Certifying the spin gap of an eight-site piece of the triangular lattice in the Hubbard model

The sites, with one orbital each, lie on a triangular grid:

 1       2   3   4
   5   6   7       8

The nine nearest-neighbour bonds are 2–3–4, 5–6–7, 1–5, 2–6, 2–7, 3–7 and 4–8. The Hamiltonian is H = −Σ tᵢⱼhᵢⱼ + U Σ nᵢ↑nᵢ↓, where hᵢⱼ = Σσ (c†ᵢσ cⱼσ + h.c.) hops along a bond. The hopping tᵢⱼ is 1.5 on 2–7, and 1 on the other bonds, with U = 1.

For eight electrons in this finite lattice model, E(S) is the lowest energy with total spin S. Which spin lies lowest, and by how much?

Bounds are rounded outwards (lower ones down, upper ones up). Gaps and percentages come from the rounded numbers.

The one-electron levels are −3.0143, −1.4142, −1.0514, 0, 0.6635, 1.4142, 1.5000 and 1.9022, so eight free electrons close a shell below a gap of 0.6635. Site by site, the frontier orbitals are (0.50, 0, 0.50, 0, 0, −0.50, 0, −0.50) at 0 and (0.50, 0.26, −0.28, −0.33, −0.33, −0.28, 0.26, 0.50) at 0.6635. The odd ring on sites 2, 6 and 7 puts the graph outside Lieb's theorem. The table has the first four of the five possible spins.

S | multiplets | free electrons | E(S) ≤ (numerical eigenvector)
0 | 1,764 | −10.96 | −9.039
1 | 2,352 | −10.30 | −8.549
2 | 720 | −7.83 | −6.492
3 | 63 | −4.92 | −4.093

The trial states suggest Δ = E(1) − E(0) ≈ 0.490, but a positive lower bound on Δ needs a lower bound on E(1) above −9.039. We minimize ⟨H⟩ over moments for which ⟨A†B⟩ is a positive semidefinite matrix, and verify the dual solution in interval arithmetic. The sector enters as ⟨A†Z⟩ = 0 for Z = Σnᵢ − 8 and the total Sᶻ − S and S⁺, which annihilate a multiplet's top state. Moments are averaged over the four permutations of the sites that preserve H. Rung 0 draws A and B from 1, cᵢσ, nᵢ, nᵢ↑nᵢ↓, cᵢ↑cᵢ↓ and the spins Sᵢ, and each later rung adds a family, all together with adjoints, spin-rotated images and i ↔ j.

rung | added | moments | seconds | E(0) ≥ | E(1) ≥ | Δ ≥ | Δ ≤
0 | – | 95 and 169 | 0.07 | −10.452 | −9.887 | −0.848 | 1.903
1 | nᵢ↓cᵢ↑ on the 8 sites | 130 and 239 | 0.08 | −9.166 | −8.631 | 0.408 | 0.617
2 | Sᶻᵢcⱼ↑ + S⁻ᵢcⱼ↓ on the 9 bonds | 241 and 472 | 0.3 | −9.089 | −8.577 | 0.462 | 0.540
3 | Sᶻᵢcₖ↑ + S⁻ᵢcₖ↓ on the 7 pairs i, k two bonds apart | 369 and 763 | 0.7 | −9.060 | −8.571 | 0.468 | 0.511
4 | nᵢcⱼ↑ on the 9 bonds | 567 and 1173 | 1.5 | −9.053 | −8.560 | 0.479 | 0.504
5 | c†ᵢσ cⱼσ′ and cᵢσ cⱼσ′ on the 9 bonds | 664 and 1423 | 2.4 | −9.052 | −8.559 | 0.480 | 0.503
6 | c†ⱼ↓cᵢ↑cᵢ↓ on the 9 bonds | 902 and 1909 | 5.1 | −9.044 | −8.555 | 0.484 | 0.495

Rung 1 is the first to prove Δ > 0, and the last bracket is 2.2% as wide as the expected gap. For the other spins, rung 0 without the condition on S⁺ gives E(S) ≥ −7.781 for all S ≥ 2. So the ground state is a singlet, and these bounds put every other spin at least 0.484 higher. Here the sectors are small enough for verified Cholesky factorizations of H − E. With the numerical eigenvectors they give −9.0396 ≤ E(0) ≤ −9.0395 and −8.5499 ≤ E(1) ≤ −8.5498, so 0.4896 ≤ Δ ≤ 0.4898. The differences of each rung's two lower bounds, 0.535, 0.512, 0.489, 0.493, 0.493 and 0.489 from rung 1 on, are only estimates. At rung 6, a rotation-invariant mixture with only ⟨S²⟩ ≥ 2 has 902 moments and gives E(1) ≥ −8.841, a loss of 0.286. Keeping Sᶻ = 1 but dropping the condition on S⁺ gives −8.555, with no loss at these digits.

Some uncertified moments at rung 6, beside the symmetry-averaged trial states', are:

moment | S = 0, optimum | S = 0, trial | S = 1, optimum | S = 1, trial
⟨Sᶻ₁⟩ | 0.000 | 0.000 | 0.276 | 0.277
⟨Sᶻ₂⟩ | 0.000 | 0.000 | 0.029 | 0.029
⟨Sᶻ₃⟩ | 0.000 | 0.000 | 0.177 | 0.178
⟨Sᶻ₄⟩ | 0.000 | 0.000 | 0.018 | 0.016
⟨h₁₅⟩ | 1.599 | 1.603 | 1.273 | 1.275
⟨h₂₃⟩ | 0.833 | 0.833 | 0.677 | 0.675
⟨h₂₇⟩ | 1.444 | 1.444 | 1.568 | 1.569
⟨h₃₄⟩ | 1.056 | 1.054 | 1.279 | 1.281
electrons per orbital at 0.0000 | 1.950 | 1.956 | 1.008 | 1.005
electrons per orbital at 0.6635 | 0.055 | 0.051 | 0.997 | 1.000
electrons per orbital at 1.4142 | 0.020 | 0.018 | 0.022 | 0.019
electrons per orbital at 1.5000 | 0.004 | 0.004 | 0.007 | 0.006

For other values of U the first rungs give these lower bounds on Δ.

U | E(0) ≤ | E(1) ≤ | difference | rung 1 | rung 2 | rung 3 | rung 4 | rung 5 | rung 6
−8 | −35.278 | −29.994 | 5.284 | 3.912 | 4.391 | 4.496 | 4.819 | 4.882 | 5.070
−2 | −15.690 | −14.454 | 1.236 | 0.971 | 1.089 | 1.106 | 1.191 | 1.195 | 1.215
2 | −7.418 | −7.072 | 0.346 | 0.088 | 0.267 | 0.284 | 0.313 | 0.315 | 0.329
4 | −5.092 | −4.956 | 0.136 | −0.485 | −0.001 | 0.037 | 0.066 | 0.069 | 0.102
8 | −2.927 | −2.904 | 0.023 | −0.771 | −0.101 | −0.044 | −0.028 | −0.026 | −0.007
16 | −1.534 | −1.532 | 0.002 | −0.592 | −0.069 | −0.024 | −0.019 | −0.017 | −0.012